Beyond T2 with three-electron density matrices: diazomethane (H₂CNN) with N1–N2 at 1.4 Å, (8e, 8o)

The model geometry is planar C2v, with these bond lengths in Å: C–N1 1.29; N1–N2 1.14; each C–H 1.08. Angles: C–N1–N2 180°, H1–C–N1 118°. From there N1–N2 is set to 1.4 Å, the pieces moving rigidly. H is the Coulomb Hamiltonian of 8 electrons in the 8 natural orbitals of a ¹A₁ CASSCF/cc-pVDZ solution, with 7 inner orbitals (5 a₁, 1 b₁, 1 b₂) kept full. This finite model is defined by its integrals in double precision, and its lower bounds say nothing about the continuum.

Orbitals (C2v labels; main atomic weights):
1 (a₁): σ(C–N1); N1 2s 44%, C 2p 32%
2 (a₁): σ(N1–N2); N2 2p 45%, N1 2p 36%
3 (b₁): mixed π; N2 2p 76%, N1 2p 13%
4 (b₂): in-plane π(N1–N2); N1 2p 57%, N2 2p 41%
5 (b₂): in-plane π*(N1–N2); N2 2p 58%, N1 2p 39%
6 (b₁): π*(C–N1, N1–N2); N1 2p 37%, C 2p 33%
7 (a₁): σ*(N1–N2); N2 2p 49%, N1 2s 23%
8 (a₁): σ*(C–N1); C 2p 35%, N1 2p 25%, C 2s 21%

The determinant Φ with occupations |22220000⟩ lies at −147.7336 hartree. E is H's lowest singlet eigenvalue, in millihartree (mEh) from there, and −E will be called the correlation energy. How much of the gap that the two-electron conditions leave do the four three-electron conditions close, and which of them matter?

Energy bounds are rounded outwards (lower ones down, upper ones up). The gaps and percentages that follow come from the printed numbers, except the last sentence's shares, which are rounded to add up to 100%.

⟨H⟩ is linear in the one- and two-electron density matrices (the moments), so its minimum under conditions that every state obeys is a lower bound, here certified in interval arithmetic. The minimizing moments are called the optimum. With annihilators a, occupations n = a†a and their total N, ⟨B†B⟩ ≥ 0 for any linear combination B of monomials aa (D), a†a† (Q) or a†a (G). For aaa (T1) or a†aa (T2), the three-electron terms cancel in ⟨B†B + BB†⟩ ≥ 0. The moments are spin-invariant, and obey the sum rules ⟨X(N − 8)⟩ = ⟨XS_z⟩ = 0 for X = 1 or a†a.

Full CI (492 ¹A₁ functions) gives a state Ψ with the leading weights |22220000⟩ 0.879, |22202000⟩ 0.037, |22111100⟩ 0.021, |22020200⟩ 0.014, |21211010⟩ 0.013, |21120110⟩ 0.0096. Ψ proves E ≤ −186.871 and is numerically exact, so a lower bound's gap to that is its own slack. With two-electron moments alone:
conditions | E ≥ | gap | gap over −E | seconds
DQG | −208.4 | 21.529 | 12% | 0.1
DQG+T1 | −196.83 | 9.959 | 5.3% | 0.3
DQG+T1+T2 | −188.666 | 1.795 | 0.96% | 2.0

T1 and T2 each ask only that a sum of two squares be positive. With three-electron moments as further unknowns, each square can be held positive alone: ⟨B†B⟩ ≥ 0 for B of type aaa (D3) and a†a†a† (Q3), which add up to T1, and a†aa (E3) and a†a†a (F3), which add up to T2. The sum rules, now also with X = a†a†aa, tie the 56 electron triples to the 28 pairs. The unknowns grow from 352 to 4,488, and the new conditions are matrices of these sizes, by spatial symmetry.
operators | a₁ | a₂ | b₁ | b₂
D3, Q3, spin 1/2 | 52 | 32 | 42 | 42
D3, Q3, spin 3/2 | 12 | 16 | 14 | 14
E3, F3, spin 1/2 | 160 | 96 | 128 | 128
E3, F3, spin 3/2 | 64 | 48 | 56 | 56

Each line below adds some of them to DQG+T1+T2. An eigenvalue is the least value of a condition's mean square over B with coefficients of norm 1, and the last column has those below −10⁻⁵ of the conditions left out, at the optimum found. That optimum is uncertified. Its three-electron moments do not enter ⟨H⟩ and need not be unique, so one violated inequality can sometimes be mended at no cost, even where the whole condition cannot.
added | E ≥ | gap over −E | share of the DQG+T1+T2 gap closed | seconds | eigenvalues
D3 and Q3 | −188.666 | 0.96% | 0% | 49 | E3 −0.015, F3 −0.016
E3 | −187.453 | 0.31% | 68% | 50 | D3 −0.00004, Q3 −0.00082, F3 −0.0014
F3 | −187.393 | 0.28% | 71% | 50 | D3 −0.00073, Q3 −0.00005, E3 −0.0012
E3 and F3 | −187.126 | 0.14% | 86% | 63 | D3 −0.00003, Q3 −0.00002
all four | −187.125 | 0.14% | 86% | 61 | –

With D3 and Q3, the optimum violates F3, for example on orbitals 2 [σ(N1–N2)], 3 [mixed π] and 8 [σ*(C–N1)]. Take B₁ = a†₂↑a†₃↓a₈↓ and B₂ = a†₂↓a†₃↑a₈↓.
rounded mean of | Ψ | optimum
B₁†B₁ = (1−n₂↑)(1−n₃↓)n₈↓ = n₈↓ − n₂↑n₈↓ − n₃↓n₈↓ + n₂↑n₃↓n₈↓ | 0.00006 | 0.00007
B₂†B₂ = (1−n₂↓)(1−n₃↑)n₈↓ | 0.00008 | 0.00000
B₁†B₂ = n₈↓a†₂↓a†₃↑a₃↓a₂↑ | −0.00001 | 0.00012
In the last column B₂ has a mean square of about zero, which by Cauchy–Schwarz leaves no room for such a cross term. For B = B₁ − B₂, ⟨B†B⟩ = 0.00007 + 0.00000 − 2×0.00012 = −0.00017, against 0.00016 in Ψ. T2 lets this pass, because the optimum's ⟨BB†⟩ is about 1.9, which makes up for it. Imposing this 2×2 block alone gains next to nothing.

With E3, the optimum violates F3, for example on orbitals 1 [σ(C–N1)], 3 [mixed π] and 4 [in-plane π(N1–N2)]. Take B₁ = a†₁↑a†₄↑a₃↓ and B₂ = a†₁↑a†₃↑a₄↓.
rounded mean of | Ψ | optimum
B₁†B₁ = (1−n₁↑)n₃↓(1−n₄↑) = n₃↓ − n₁↑n₃↓ − n₃↓n₄↑ + n₁↑n₃↓n₄↑ | 0.00035 | 0.00050
B₂†B₂ = (1−n₁↑)(1−n₃↑)n₄↓ | 0.00021 | 0.00010
B₁†B₂ = −(1−n₁↑)a†₃↑a†₃↓a₄↓a₄↑ | −0.00005 | −0.00047
In the last column the cross term's size exceeds the Cauchy–Schwarz limit √(0.00050×0.00010) = 0.00022. For B = B₁ + B₂, ⟨B†B⟩ = 0.00050 + 0.00010 − 2×0.00047 = −0.00034, against 0.00046 in Ψ. T2 lets this pass, because the optimum's ⟨BB†⟩ is about 0.059, which makes up for it. Imposing this 2×2 block alone gains next to nothing.

With F3, the optimum violates E3, for example on orbitals 6 [π*(C–N1, N1–N2)], 7 [σ*(N1–N2)] and 8 [σ*(C–N1)]. Take B₁ = a†₇↓a₈↑a₆↓ and B₂ = a†₇↓a₈↓a₆↑.
rounded mean of | Ψ | optimum
B₁†B₁ = n₆↓(1−n₇↓)n₈↑ = n₆↓n₈↑ − n₆↓n₇↓n₈↑ | 0.00019 | 0.00010
B₂†B₂ = n₆↑(1−n₇↓)n₈↓ | 0.00019 | 0.00003
B₁†B₂ = (1−n₇↓)a†₆↓a†₈↑a₈↓a₆↑ | 0.00001 | 0.00017
In the last column the cross term's size exceeds the Cauchy–Schwarz limit √(0.00010×0.00003) = 0.00005. For B = B₁ − B₂, ⟨B†B⟩ = 0.00010 + 0.00003 − 2×0.00017 = −0.00021, against 0.00036 in Ψ. T2 lets this pass, because the optimum's ⟨BB†⟩ is about 0.036, which makes up for it. Imposing this 2×2 block alone gains next to nothing.

The optima can be compared with Ψ. In this selection, n with no arrow counts both spins, and S is an orbital's spin.
rounded mean of | Ψ | all four | DQG+T1+T2 | DQG
n₁ | 1.988 | 1.988 | 1.988 | 1.982
n₂ | 1.956 | 1.955 | 1.954 | 1.950
n₃ | 1.924 | 1.923 | 1.920 | 1.906
n₄ | 1.872 | 1.872 | 1.870 | 1.853
n₅ | 0.130 | 0.131 | 0.132 | 0.153
n₆ | 0.074 | 0.074 | 0.078 | 0.088
n₇ | 0.046 | 0.046 | 0.047 | 0.052
n₈ | 0.011 | 0.011 | 0.011 | 0.016
a†₅↑a†₅↓a₄↓a₄↑ | −0.195 | −0.195 | −0.195 | −0.206
a†₆↑a†₆↓a₃↓a₃↑ | −0.127 | −0.128 | −0.130 | −0.141
a†₇↑a†₇↓a₂↓a₂↑ | −0.079 | −0.079 | −0.081 | −0.087
S₄·S₅ | −0.021 | −0.021 | −0.020 | −0.018
S₃·S₆ | −0.020 | −0.020 | −0.020 | −0.020

So −187.125 ≤ E ≤ −186.871. The three-electron conditions divide the gap by about 1.795/0.254 = 7.1, for 31 times the run time. What is left is the sum of the certificate's squares in Ψ. In the one found, before rounding, F3 holds 52%, E3 holds 45% and the others 3%.